Casimir bounds for Cr₁₄ as a heptagonal prism

All 14 sites are Cr³⁺ (s = 3/2). H = Σ J Sᵢ·Sⱼ over 21 bonds (model values, cm⁻¹):
J = 20 on 8–9, 8–14, 9–10, 10–11, 11–12, 12–13, 13–14
J = 10 on 1–2, 1–7, 2–3, 3–4, 4–5, 5–6, 6–7
J = 6 on 1–8, 2–9, 3–10, 4–11, 5–12, 6–13, 7–14
Bound E₀, the lowest of its 2.7×10⁸ energies, by splitting H into solvable pieces.

Bounds are rounded outwards (lower ones down, upper ones up). Gaps, the slack and its shares come from the printed numbers.

If H is a sum of pieces, E₀ is at least the sum of their lowest eigenvalues. S(A) sums the spins on the sites A, so S(A)² = Σ s(s+1) + 2Σ Sᵢ·Sⱼ. Two such spins of sizes a and b, coupled to c (written a ⊗ b → c), have S(A)·S(B) = [c(c+1) − a(a+1) − b(b+1)]/2. Images are under the 14 symmetries generated by (2 7)(3 6)(4 5)(9 14)(10 13)(11 12) and (1 2 3 4 5 6 7)(8 9 10 11 12 13 14).

Minimizing each bond, E₀ ≥ −7×10×(3/2)×(3/2 + 1) − 7×6×(3/2)×(3/2 + 1) − 7×20×(3/2)×(3/2 + 1) = −945. That would need S₁·S(2,7,8) = −3×3.75 = −11.25, below its minimum −8.25.

A star is a site with some of its neighbours. A linear program shares the couplings among stars:
  6 S₈·S(1,9,14) ≥ −6×(3/2)×(9/2 + 1) = −49.5 [7 images]
  5 S₁·S(2,7) ≥ −5×(3/2)×(3 + 1) = −30; likewise S₂·S(1,3), S₃·S(2,4), S₄·S(3,5), S₅·S(4,6), S₆·S(5,7) and S₇·S(1,6)
  4 S₈·S(9,14) ≥ −4×(3/2)×(3 + 1) = −24 [7 images]
Pairs in several pieces get their full J: 2×5 = 10 on 1–2; 2×6 + 2×4 = 20 on 8–9 (and pairs equivalent by symmetry). So E₀ ≥ −7×49.5 − 7×30 − 7×24 = −724.5. Bicliques such as S(1,9)·S(2,8) gain nothing.

Any state's mean energy bounds E₀ from above. A collinear state with 2, 4, 6, 7, 8, 10, 12 down frustrates 6–7, 13–14 and gives −6×45 − 6×22.5 − 7×13.5 + 22.5 + 45 = −432. In a coupled state Sᵢ acts as gᵢS(A) (projection theorem), with g = 1 at first. Joining A to B adds the energy K times the product S(A)·S(B), where K = Σ J gᵢgⱼ over the bonds between them:
  Align S(1,9) to 3: g = 1/2.
  Align S(2,10) to 3: g = 1/2.
  Align S(3,11) to 3: g = 1/2.
  Align S(4,12) to 3: g = 1/2.
  Align S(7,13) to 3: g = 1/2.
  S(7,13) with S₁₄, 3 ⊗ 3/2 → 3/2: product (3.75 − 12 − 3.75)/2 = −6, K = 6×(1/2) + 20×(1/2) = 13, energy −78; g scales by (12 − 6)/3.75 = 8/5 and −3/5.
  S₅ with S(7,13,14), 3/2 ⊗ 3/2 → 3: product (12 − 3.75 − 3.75)/2 = 2.25, K = 0, energy 0; g scales by 1/2 and 1/2.
  S(1,9) with S₈, 3 ⊗ 3/2 → 3/2: product (3.75 − 12 − 3.75)/2 = −6, K = 6×(1/2) + 20×(1/2) = 13, energy −78; g scales by (12 − 6)/3.75 = 8/5 and −3/5.
  S(5,7,13,14) with S₆, 3 ⊗ 3/2 → 3/2: product (3.75 − 12 − 3.75)/2 = −6, K = 10×(1/2) + 10×(2/5) + 6×(2/5) = 11.4, energy −68.4; g scales by (12 − 6)/3.75 = 8/5 and −3/5.
  S(1,8,9) with S(2,10), 3/2 ⊗ 3 → 3/2: product (3.75 − 3.75 − 12)/2 = −6, K = 10×(1/2)×(4/5) + 6×(1/2)×(4/5) + 20×(1/2)×(4/5) = 14.4, energy −86.4; g scales by (3.75 − 6)/3.75 = −3/5 and 8/5.
  S(1,2,8,9,10) with S(3,11), 3/2 ⊗ 3 → 3/2: product (3.75 − 3.75 − 12)/2 = −6, K = 10×(1/2)×(4/5) + 6×(1/2)×(4/5) + 20×(1/2)×(4/5) = 14.4, energy −86.4; g scales by (3.75 − 6)/3.75 = −3/5 and 8/5.
  S(1,2,3,8,9,10,11) with S(5,6,7,13,14), 3/2 ⊗ 3/2 → 3: product (12 − 3.75 − 3.75)/2 = 2.25, K = 10×(36/125)×(16/25) + 20×(−12/25)×(−27/125) = 3.9168, energy 8.8128; g scales by 1/2 and 1/2.
  S(1,2,3,5…11,13,14) with S(4,12), 3 ⊗ 3 → 0: product (0 − 12 − 12)/2 = −12, K = 2×10×(2/5)×(1/2) + 2×6×(2/5)×(1/2) + 20×(2/5)×(1/2) + 20×(8/25)×(1/2) = 13.6, energy −163.2.
So E₀ ≤ −2×78 − 68.4 − 2×86.4 + 8.8128 − 163.2 = −551.5872, with S = 0.

method | certified E₀ | relative gap to −635.71
21 bonds | ≥ −945.00 | 49%
+ 56 stars | ≥ −724.50 | 14%
+ 7 bicliques | ≥ −724.50 | 14%
+ mixtures of S(A)², S(B)², S(A)·S(B) on pairs, ≤ 6 connected sites, stars or bicliques (0.1 s) | ≥ −724.50 | 14%
SDP, ⟨O†O⟩ ≥ 0 for O linear in the spins (10 moments, <0.1 s) | ≥ −867.02 | 36%
SDP, O quadratic (344 moments, 0.6 s) | ≥ −647.74 | 1.9%
collinear | ≤ −432.00 | 32%
coupled | ≤ −551.58 | 13%
matrix-product state (80 multiplets kept, S = 0, 3 s) | ≤ −635.71 | 0

Uncertified ⟨Sᵢ·Sⱼ⟩, averaged over images, in the matrix-product state (coupled state in brackets): −2.57 (−2.08) on 1–2, −2.27 (−2.57) on 1–8, −2.57 (−2.13) on 8–9. The last split's slack, −635.71 + 724.5 = 88.79, divides among its pieces by how far their means in that state (from unrounded correlations) exceed their minima:
piece | mean | minimum | share with images
6 S₈·S(1,9,14) | −44.5 | −49.5 | 39%
5 S₁·S(2,7) | −25.73 | −30 | 34%
4 S₈·S(9,14) | −20.6 | −24 | 27%